A particle in a polyiamond of 33 triangles

·· ·· ▲A ▼B ▲C ▼D ▲E ·· ··
▼F ▲G ▼H ▲I ▼J ▲K ▼L ▲M ▼N
▲O ▼P ▲Q ▼R ▲S ▼T ▲U ▼V ▲W
·· ▲X ▼Y ▲Z ▼a ▲b ▼c ·· ··
·· ▼d ▲e ▼f ·· ▼g ·· ·· ··

These equilateral triangles of side 1 are joined along their common edges. Bound the lowest eigenvalue λ₁ of the continuum −∇² with hard walls. Which corners limit the accuracy?

Bounds are rounded outwards (lower ones down, upper ones up), and the tabulated levels μ are rounded down. Gaps come from the printed bounds.

The area is 33√3/4, so Faber–Krahn gives λ₁ ≥ 1.271. Along the three lattice directions, chord lengths ℓ are at most (5, 5, 4) in I, J, K, Q, R, S and T; (5, 4, 4) in U; (5, 5, 3) in L. Each chord costs at least π²/ℓ², |∇ψ|² is 2/3 of the three squared derivatives' sum, and no triangle, listed or not, has a smaller Σ1/ℓ² than the first, so λ₁ ≥ (2π²/3)(1/25 + 1/25 + 1/16) ≥ 0.9376.

Crouzeix–Raviart functions are linear on each triangle and match only at edge midpoints. Their lowest level μ obeys μu = 16u − 4s, where s sums u over the other edges of an edge's two triangles. By Collatz–Wielandt, the largest s/u for any positive u on the 40 inner edges bounds μ from below:

edge | u | s | s/u ≤
AB | 17 | 35 + 27 = 62 | 3.648
AH | 35 | 17 + 46 + 65 = 128 | 3.658
BC | 27 | 17 + 27 + 55 = 99 | 3.667
CD | 27 | 27 + 55 + 17 = 99 | 3.667
CJ | 55 | 27 + 27 + 75 + 73 = 202 | 3.673
DE | 17 | 27 + 33 = 60 | 3.530
EL | 33 | 17 + 61 + 41 = 119 | 3.607
FG | 24 | 46 + 42 = 88 | 3.667
GH | 46 | 35 + 24 + 42 + 65 = 166 | 3.609
GP | 42 | 24 + 46 + 27 + 56 = 153 | 3.643
HI | 65 | 35 + 46 + 75 + 83 = 239 | 3.677
IJ | 75 | 55 + 65 + 83 + 73 = 276 | 3.680
IR | 83 | 65 + 75 + 78 + 87 = 305 | 3.675
JK | 73 | 55 + 75 + 61 + 77 = 268 | 3.672
KL | 61 | 33 + 73 + 77 + 41 = 224 | 3.673
KT | 77 | 73 + 61 + 83 + 66 = 283 | 3.676
LM | 41 | 33 + 61 + 21 + 35 = 150 | 3.659
MN | 21 | 41 + 35 = 76 | 3.620
MV | 35 | 41 + 21 + 44 + 22 = 128 | 3.658
OP | 27 | 42 + 56 = 98 | 3.630
PQ | 56 | 42 + 27 + 78 + 59 = 206 | 3.679
QR | 78 | 83 + 56 + 59 + 87 = 285 | 3.654
QY | 59 | 56 + 78 + 33 + 49 = 216 | 3.662
RS | 87 | 83 + 78 + 83 + 75 = 319 | 3.667
ST | 83 | 77 + 87 + 75 + 66 = 305 | 3.675
Sa | 75 | 87 + 83 + 56 + 50 = 276 | 3.680
TU | 66 | 77 + 83 + 44 + 39 = 243 | 3.682
UV | 44 | 35 + 66 + 39 + 22 = 162 | 3.682
Uc | 39 | 66 + 44 + 31 = 141 | 3.616
VW | 22 | 35 + 44 = 79 | 3.591
XY | 33 | 59 + 11 + 49 = 119 | 3.607
Xd | 11 | 33 + 6 = 39 | 3.546
YZ | 49 | 59 + 33 + 56 + 32 = 180 | 3.674
Za | 56 | 75 + 49 + 32 + 50 = 206 | 3.679
Zf | 32 | 49 + 56 + 11 = 116 | 3.625
ab | 50 | 75 + 56 + 31 + 22 = 184 | 3.680
bc | 31 | 39 + 50 + 22 = 111 | 3.581
bg | 22 | 50 + 31 = 81 | 3.682
de | 6 | 11 + 11 = 22 | 3.667
ef | 11 | 32 + 6 = 38 | 3.455

So μ ≥ 16 − 4×81/22 = 14/11, from TU, UV and bg. Liu's bound 1/λ₁ ≤ 1/μ + (0.1893h)² allows for what such functions miss on triangles of side h. With h = 1 it gives λ₁ ≥ 1.217. From above, take a continuous piecewise linear ψ with these values on the lattice with h = 1/2, where dots lie on the wall:

             ·   ·   ·   ·   ·
           ·   4   6   6   4   ·
 ·   ·   ·   6  10  11  10   6   ·   ·   ·
   ·   2   7  12  15  15  12   7   2   ·
     ·   6  11  16  17  15  11   5   ·
   ·   2   7  13  16  16  12   7   2   ·
 ·   ·   ·   8  12  13  11   6   ·   ·   ·
       ·   4   7   8   7   5   ·
     ·   2   4   4   ·   2   ·
       ·   1   2   ·   ·   ·
         ·   ·   ·       ·

With Σψ² = 4127 and Σψψ′ = 11142 over neighbouring pairs, λ₁ ≤ 32(12381 − 11142)/(12381 + 11142) ≤ 1.686. On finer meshes, the same two methods give:

h | edges | μ | lower | upper | gap/upper | time
1/2 | 179 | 1.4754 | 1.456 | 1.674 | 13% | 10 ms
1/4 | 754 | 1.527 | 1.521 | 1.600 | 4.9% | 30 ms
1/8 | 3092 | 1.5469 | 1.545 | 1.575 | 1.9% | 60 ms
1/16 | 12520 | 1.5547 | 1.554 | 1.566 | 0.77% | 1.0 s (also bounding λ₂ to λ₅)

The finest mesh also proves λ₂ ≥ ρ = 3.65. For a normalized trial state u of energy Λ < ρ and a field σ with div σ = −Λu, let η² = ∫|σ − ∇u|². Lehmann–Goerisch gives 1/λ₁ ≤ 1/Λ + ρη²/(Λ²(ρ − Λ)).

degree | triangles | η² | lower | upper Λ | gap/upper | time
2 | 132 | 0.0205 | 1.539 | 1.575 | 2.3% | 20 ms
4 | 132 | 0.00505 | 1.5543 | 1.56311 | 0.56% | 30 ms
2 | 272, graded | 0.00284 | 1.5575 | 1.5625 | 0.32% | 20 ms
4 | 412, graded | 2.4×10⁻⁵ | 1.559940 | 1.5599828 | 0.0027% | 80 ms

At a corner of angle θ, ψ grows as r to the power 180°/θ. With degree 4 and no grading, the small triangles that touch singular corners hold these shares of η²:

corner shared by | angle | exponent | share
OPQXY | 300° | 3/5 | 42.1%
Zabfg | 300° | 3/5 | 39.7%
UVWc | 240° | 3/4 | 4.6%
AFGH | 240° | 3/4 | 4.5%
ELMN | 240° | 3/4 | 4.0%
FGOP | 240° | 3/4 | 2.5%
MNVW | 240° | 3/4 | 2.1%
the other five together | – | – | 0.1%

The rest of the mesh holds 0.4%.